A lower bound worked in full for triplet isocyanonitrene (CNN), (4e, 4o)

The model geometry, chosen for the triplet, is linear, with these bond lengths in Å: N1–N2 1.20; C–N2 1.23. H is the Coulomb Hamiltonian of 4 electrons in the 4 natural orbitals of a ³A₂ CASSCF/cc-pVDZ solution, with 8 inner orbitals (6 a₁, 1 b₁, 1 b₂) kept full.

Orbitals (C2v labels; main atomic weights):
1 (a₁): σ(N1–N2); N1 2p 42%, N2 2p 36%
2 (b₁), 3 (b₂): mixed π; N1 2p 76%, C 2p 20%
4 (a₁): σ*(N1–N2); N1 2p 37%, N2 2s 23%, N2 2p 22%

With E_pq = Σ_σ a†_pσ a_qσ, and leaving out the constant energy of the nuclei and inner orbitals, H = Σ h_pq E_pq + ½ Σ (pq|rs)(E_pq E_rs − δ_qr E_ps). The integrals below, rounded to whole millihartrees (mEh), define this finite model, whose lower bounds say nothing about the continuum. Those not related to them by permutation symmetry are zero.
h₁₁ = −2984, h₂₂ = −1941, h₃₃ = −1941, h₄₄ = −1578, h₁₄ = −136
(11|11) = 850, (22|22) = 533, (33|33) = 533, (44|44) = 888, (11|22) = 517, (11|33) = 517, (11|44) = 834, (22|33) = 487, (22|44) = 560, (33|44) = 560
(12|12) = 21, (13|13) = 21, (14|14) = 204, (23|23) = 23, (24|24) = 28, (34|34) = 28
(11|14) = −20, (12|24) = 22, (13|34) = 22, (14|22) = 91, (14|33) = 91, (14|44) = 19

Enclose its lowest triplet energy E by a trial state and a certificate short enough to check.

Energy bounds are rounded outwards (lower ones down, upper ones up), and floors on eigenvalues and the certificate's constant are rounded down. Gaps come from the printed energies.

The determinant Φ with occupations |2110⟩ and parallel open spins has E₀ = 2h₁₁ + h₂₂ + h₃₃ + (11|11) + 2(11|22) + 2(11|33) + (22|33) − (12|12) − (13|13) − (23|23) = −6510. These orthogonal functions have its spin:
E₄₁²Φ/2, with coupling to Φ (14|14) = 204, lies −2h₁₁ + 2h₄₄ − (11|11) + (44|44) − 2(11|22) − 2(11|33) + 2(22|44) + 2(33|44) + (12|12) + (13|13) − (24|24) − (34|34) = 3008 above it
E₄₂E₂₁Φ, with squared norm 2 and coupling to Φ h₁₄ + (11|14) + (12|24) + (14|22) + (14|33) = 48
E₃₁E₄₃Φ, with squared norm 2 and coupling to Φ −h₁₄ − (11|14) + (12|24) + 2(13|34) − (14|22) − (14|33) = 40
On Φ and these, H − E₀ has the lower triangle [0; 204, 3008; 48, −1, 2820; 40, −87, −178, 2792]. The coefficients 1, −0.07, −0.02, −0.02 give E ≤ −6510 − 15.4848/1.0065 ≤ −6525.38. Full CI, which is numerically exact, gives E ≤ −6525.425, so the correlation energy E₀ − E is 15.425 mEh.

On 4 electrons, H is a sum over pairs of K = (h + h′)/3 + v, where h and h′ act on the pair's two electrons and v is their repulsion. A triplet has on average 2 singlet and 4 triplet pairs. Each costs at least K's lowest eigenvalue for its spin (the D condition). The normalized pair 11 has 2×(−2984)/3 + 850 = −1139.3, and 12 has (−2984 − 1941)/3 + 517 ± 21. Here are K's blocks, as rounded lower triangles, each with a floor on its eigenvalues that was proved by exact elimination.
Singlet 11, 14, 22, 33, 44: [−1139.3; −92.4, −482.7; 21.0, 31.1, −761.0; 21.0, 31.1, 23.0, −761.0; 204.0, −37.2, 28.0, 28.0, −164.0] ≥ −1191.7
Singlet 12, 24: [−1103.7; 67.7, −585.0] ≥ −1112.4
Singlet 13, 34: [−1103.7; 67.7, −585.0] ≥ −1112.4
Singlet 23: −784.0
Triplet 12, 24: [−1145.7; −23.7, −641.0] ≥ −1146.9
Triplet 13, 34: [−1145.7; −23.7, −641.0] ≥ −1146.9
Triplet 14: at least −890.7
Triplet 23: −830.0
So E ≥ −2×1191.7 − 4×1146.9 = −6971.0, a gap of 2889% of the correlation energy.

Holes give the Q condition. The full shell has the Fock elements F₁₁ = −2984 + 850 + 2×517 − 21 + 2×517 − 21 + 2×834 − 204 = 1356, F₂₂ = −1941 + 533 + 2×517 − 21 + 2×487 − 23 + 2×560 − 28 = 1648, F₃₃ = −1941 + 533 + 2×517 − 21 + 2×487 − 23 + 2×560 − 28 = 1648, F₄₄ = −1578 + 888 + 2×834 − 204 + 2×560 − 28 + 2×560 − 28 = 2958 and F₁₄ = 183, and the energy tr(h + F) = −834. Its 4 holes have −F for h and the same repulsion, and form 2 singlet and 4 triplet pairs.
Singlet 11, 14, 22, 33, 44: [−54.0; −114.6, −400.0; 21.0, 31.1, −565.7; 21.0, 31.1, 23.0, −565.7; 204.0, −59.4, 28.0, 28.0, −1084.0] ≥ −1127.1
Singlet 12, 24: [−463.3; 52.0, −947.3] ≥ −952.9
Singlet 13, 34: [−463.3; 52.0, −947.3] ≥ −952.9
Singlet 23: at least −588.7
Triplet 12, 24: [−505.3; −8.0, −1003.3] ≥ −1003.5
Triplet 13, 34: [−505.3; −8.0, −1003.3] ≥ −1003.5
Triplet 14: −808.0
Triplet 23: at least −634.7
So E ≥ −834 − 2×1127.1 − 4×1003.5 = −7102.2, a gap of 3739%.

Subtracting squares first does better. Let γ_pq = ⟨E_pq⟩ and Γ_pq,rs = Σ_στ ⟨a†_pσ a†_qτ a_sτ a_rσ⟩ = Γ_qp,sr = Γ_rs,pq in a real state, so that ⟨H⟩ = Σ h_pq γ_pq + ½ Σ (pr|qs) Γ_pq,rs. ‖B‖² is ⟨B†B⟩ summed over any spin components, P†_pq = a†_p↑a†_q↓ + a†_q↑a†_p↓ (one term if p = q), and σ_pq = a†_p σ a_q with Pauli's matrices.
s₁ = ‖P†₁₄ − 0.17P†₁₁ − 0.01P†₄₄‖² = 2.029 − 1.0289γ₁₁ − 1.0001γ₄₄ + 0.36γ₁₄ + 0.01445Γ₁₁,₁₁ + Γ₁₄,₁₄ + Γ₁₄,₄₁ + 0.00005Γ₄₄,₄₄ − 0.34Γ₁₁,₁₄ + 0.0017Γ₁₁,₄₄ − 0.02Γ₁₄,₄₄
s₂ = ‖P†₁₁ + 0.3P†₂₂ + 0.3P†₃₃ + 0.07P†₄₄‖² = 1.1849 − γ₁₁ − 0.09γ₂₂ − 0.09γ₃₃ − 0.0049γ₄₄ + 0.5Γ₁₁,₁₁ + 0.045Γ₂₂,₂₂ + 0.045Γ₃₃,₃₃ + 0.00245Γ₄₄,₄₄ + 0.3Γ₁₁,₂₂ + 0.3Γ₁₁,₃₃ + 0.07Γ₁₁,₄₄ + 0.09Γ₂₂,₃₃ + 0.021Γ₂₂,₄₄ + 0.021Γ₃₃,₄₄
s₃ = ‖σ₁₄ − 0.07σ₄₁ − 0.02σ₂₂ − 0.02σ₃₃‖² = 0.0147γ₁₁ + 0.0012γ₂₂ + 0.0012γ₃₃ + 3γ₄₄ − 2.0098Γ₁₄,₁₄ − 1.0049Γ₁₄,₄₁ − 0.0012Γ₂₂,₂₂ − 0.0008Γ₂₃,₂₃ − 0.0016Γ₂₃,₃₂ − 0.0012Γ₃₃,₃₃ + 0.42Γ₁₁,₄₄ + 0.0744Γ₁₂,₂₄ + 0.0372Γ₁₂,₄₂ + 0.0744Γ₁₃,₃₄ + 0.0372Γ₁₃,₄₃
s₄ = ‖E₁₁ − E₂₂ − E₃₃ + 0.91E₄₄‖² = γ₁₁ + γ₂₂ + γ₃₃ + 0.8281γ₄₄ + Γ₁₁,₁₁ − 2Γ₁₂,₁₂ − 2Γ₁₃,₁₃ + 1.82Γ₁₄,₁₄ + Γ₂₂,₂₂ + 2Γ₂₃,₂₃ − 1.82Γ₂₄,₂₄ + Γ₃₃,₃₃ − 1.82Γ₃₄,₃₄ + 0.8281Γ₄₄,₄₄

In ⟨H⟩ − 575.5s₁ − 60s₂ − 452.5s₃ − 25.5s₄, these coefficients change:
constant: −2.029×575.5 − 1.1849×60 ≥ −1238.79
γ₁₁: −2984 + 1.0289×575.5 + 60 − 0.0147×452.5 − 25.5 ≈ −2364.02
γ₂₂: −1941 + 0.09×60 − 0.0012×452.5 − 25.5 ≈ −1961.64
γ₃₃: −1941 + 0.09×60 − 0.0012×452.5 − 25.5 ≈ −1961.64
γ₄₄: −1578 + 1.0001×575.5 + 0.0049×60 − 3×452.5 − 0.8281×25.5 ≈ −2380.77
γ₁₄: −272 − 0.36×575.5 = −479.18
Γ₁₁,₁₁: 425 − 0.01445×575.5 − 0.5×60 − 25.5 ≈ 361.18
Γ₁₂,₁₂: 517 + 2×25.5 = 568
Γ₁₃,₁₃: 517 + 2×25.5 = 568
Γ₁₄,₁₄: 834 − 575.5 + 2.0098×452.5 − 1.82×25.5 ≈ 1121.52
Γ₁₄,₄₁: 204 − 575.5 + 1.0049×452.5 ≈ 83.22
Γ₂₂,₂₂: 266.5 − 0.045×60 + 0.0012×452.5 − 25.5 ≈ 238.84
Γ₂₃,₂₃: 487 + 0.0008×452.5 − 2×25.5 ≈ 436.36
Γ₂₃,₃₂: 23 + 0.0016×452.5 ≈ 23.72
Γ₂₄,₂₄: 560 + 1.82×25.5 = 606.41
Γ₃₃,₃₃: 266.5 − 0.045×60 + 0.0012×452.5 − 25.5 ≈ 238.84
Γ₃₄,₃₄: 560 + 1.82×25.5 = 606.41
Γ₄₄,₄₄: 444 − 0.00005×575.5 − 0.00245×60 − 0.8281×25.5 ≈ 422.71
Γ₁₁,₁₄: −40 + 0.34×575.5 = 155.67
Γ₁₁,₂₂: 21 − 0.3×60 = 3
Γ₁₁,₃₃: 21 − 0.3×60 = 3
Γ₁₁,₄₄: 204 − 0.0017×575.5 − 0.07×60 − 0.42×452.5 ≈ 8.77
Γ₁₂,₂₄: 44 − 0.0744×452.5 ≈ 10.33
Γ₁₂,₄₂: 182 − 0.0372×452.5 ≈ 165.17
Γ₁₃,₃₄: 44 − 0.0744×452.5 ≈ 10.33
Γ₁₃,₄₃: 182 − 0.0372×452.5 ≈ 165.17
Γ₁₄,₄₄: 38 + 0.02×575.5 = 49.51
Γ₂₂,₃₃: 23 − 0.09×60 = 17.6
Γ₂₂,₄₄: 28 − 0.021×60 = 26.74
Γ₃₃,₄₄: 28 − 0.021×60 = 26.74
Sharing each, unrounded, among its equal moments gives new integrals, and a new K.
Singlet 11, 14, 22, 33, 44: [−853.65; −2.87, −376.85; 3.00, 31.11, −830.08; 3.00, 31.11, 17.60, −830.08; 8.77, −77.93, 26.74, 26.74, −741.76] ≥ −854.40
Singlet 12, 24: [−852.89; 7.89, −813.06] ≥ −854.40
Singlet 13, 34: [−852.89; 7.89, −813.06] ≥ −854.40
Singlet 23: at least −847.68
Triplet 12, 24: [−894.89; 2.45, −869.06] ≥ −895.13
Triplet 13, 34: [−894.89; 2.45, −869.06] ≥ −895.13
Triplet 14: at least −543.29
Triplet 23: at least −895.13
So E ≥ −1238.79 − 2×854.40 − 4×895.13 = −6528.11, a gap of 17%, and with the short trial state −6528.11 ≤ E ≤ −6525.38.

What each square buys, with the weights optimized afresh each time:
square | E ≥ with those up to it | E ≥ with all but it
s₁ | −6789 | −6933
s₂ | −6760 | −6544.0
s₃ | −6619.6 | −6755
s₄ | −6528.1 | −6619.6

A semidefinite program over all squares of aa, a†a† and a†a (DQG) certifies −6526.044 (a gap of 4.0%, in 0.03 s). Adding T1 and T2′, the sums of two squares of cubic operators whose three-electron terms cancel, gives −6525.426 (exact but for rounding).